Quantum free energy of a tilted quartic well at T = 1/4

With ħ and Boltzmann's constant 1, H = p²/2 + V on the whole line, and V = 4x⁴ + (1/2)x² + 2x. Bound F = −T ln Z, where Z = tr e^(−H/T).

Bounds are rounded outwards (lower ones down, upper ones up), and the gaps between them come from the printed numbers, unless stated otherwise.

Take a Gaussian state centred at −9/40 with variances 3/20 in x and 5/3 in p. By Wick, ⟨x⁴⟩ ≈ 0.1156254 and ⟨x²⟩ ≈ 0.200625, so ⟨H⟩ ≈ 0.833333 + 0.462502 + 0.100313 − 0.450000 ≈ 0.94615. The variances' product is (n + ½)² = 1/4, and that Bose occupation n gives the entropy S = (n + 1)ln(n + 1) − n ln n = 0. Any state has ⟨H⟩ − TS ≥ F (Gibbs–Bogoliubov), so F ≤ 0.9462.

Oscillator states |n⟩ of frequency 29/9 about −2/9 have ⟨H⟩ ≈ 0.577883n² + 2.71198n + 0.945993, whose lowest values are 0.946, 4.236, 8.681, 14.283, 21.040. By Peierls's inequality their Boltzmann factors sum to at most Z, so all those with n ≤ 39 together give F ≤ 0.9460.

From below, V = (29/10)x² + 2x − 9/25 + P with P = 4(x² − 3/10)² ≥ 0. Dropping P lowers every level, and leaves a harmonic well with floor −511/725 at −10/29 and ω² = 29/5. The floor plus T ln(2 sinh(ω/2T)), about −0.7048 + 1.2041, gives F ≥ 0.4993.

Golden–Thompson, tr e^(A+B) ≤ tr e^A e^B, puts F above its classical value: Z ≤ √(T/2π) ∫e^(−V/T). The first factor is 0.1995, and interval arithmetic puts the integral at most 5.0305, so F ≥ −0.0009. Keeping ω²(x + 2/7)²/2 with the kinetic energy, for ω = 19/7, Mehler's kernel gives Z ≤ √(ω/(2π sinh(ω/T))) ∫exp((κ(x + 2/7)² − V)/T) with κ = ω²/2 − Tω tanh(ω/2T) ≈ 3.005. The first factor is 0.004080, and with κ unrounded the integral is at most 13.50, so F ≥ 0.7247.

Jensen's inequality for paths about their centroid (Feynman–Hibbs) smears V with variance 1/(12T) = 1/3 into 4x⁴ + (17/2)x² + 2x + 3/2. The same formula then bounds Z from below, with an integral of at least 0.0011707, so F ≤ 2.0906. Binding paths to their centroid with frequency ω = 10/3 (Feynman–Kleinert) cuts the variance to v = (T/ω²)(u coth u − 1) ≈ 0.1275, where u = ω/2T, and adds T ln(sinh u/u) − ω²v/2 ≈ 0.3108. The potential is then about 4x⁴ + 3.560x² + 2x + 0.5696. Unrounded, it gives an integral of at least 0.1148, so F ≤ 0.9442.

Another split, picked for its gap in a larger basis, is V = (35/6)x² + 2x − 16/9 + P with P = 4(x² − 2/3)². Now keep P, and let Π project on the harmonic well's lowest states. The levels of ΠHΠ bound F from above. Replacing P by the smaller PΠ(ΠPΠ)⁻¹ΠP (Bazley–Fox) bounds it from below, and changes only finitely many harmonic levels, so the rest sum exactly. Gaps are relative to the estimated mean energy above V's minimum, Δ ≈ 1.55.
states | F ≥ | F ≤ | gap/Δ | time
2 | 0.908 | 0.949 | 2.6% | <0.01 s
4 | 0.912 | 0.928 | 1.0% | <0.01 s
6 | 0.9142 | 0.9154 | 0.077% | <0.01 s
8 | 0.91441 | 0.91455 | 0.0090% | <0.01 s
12 | 0.9144387 | 0.9144432 | 0.00029% | <0.01 s
16 | 0.9144395 | 0.9144397 | 1.3×10⁻⁵% | <0.01 s
With 8 states the first levels lie in [0.9144, 0.9146], [3.9737, 3.9745], [7.71, 7.74], [11.99, 12.06], [16.63, 16.78]. With the first split, 12 states would leave an unrounded gap of 0.0041% of Δ.

These are the bounds on F over a range of temperatures, with each simple method's parameters chosen anew.
T | harmonic: F ≥ | classical: F ≥ | Mehler: F ≥ | 16 states | Gaussian: F ≤ | Peierls: F ≤ | Hibbs: F ≤ | Kleinert: F ≤
1 | 0.413 | 0.455 | 0.780 | [0.867, 0.868] | 0.910 | 0.909 | 0.922 | 0.882
1/2 | 0.494 | 0.268 | 0.779 | [0.913, 0.914] | 0.947 | 0.947 | 1.162 | 0.938
1/4 | 0.499 | −0.001 | 0.724 | [0.914, 0.915] | 0.947 | 0.946 | 2.091 | 0.945
1/8 | 0.500 | −0.229 | 0.662 | [0.914, 0.915] | 0.947 | 0.946 | 6.086 | 0.946
1/16 | 0.500 | −0.388 | 0.604 | [0.914, 0.915] | 0.947 | 0.946 | 22.274 | 0.946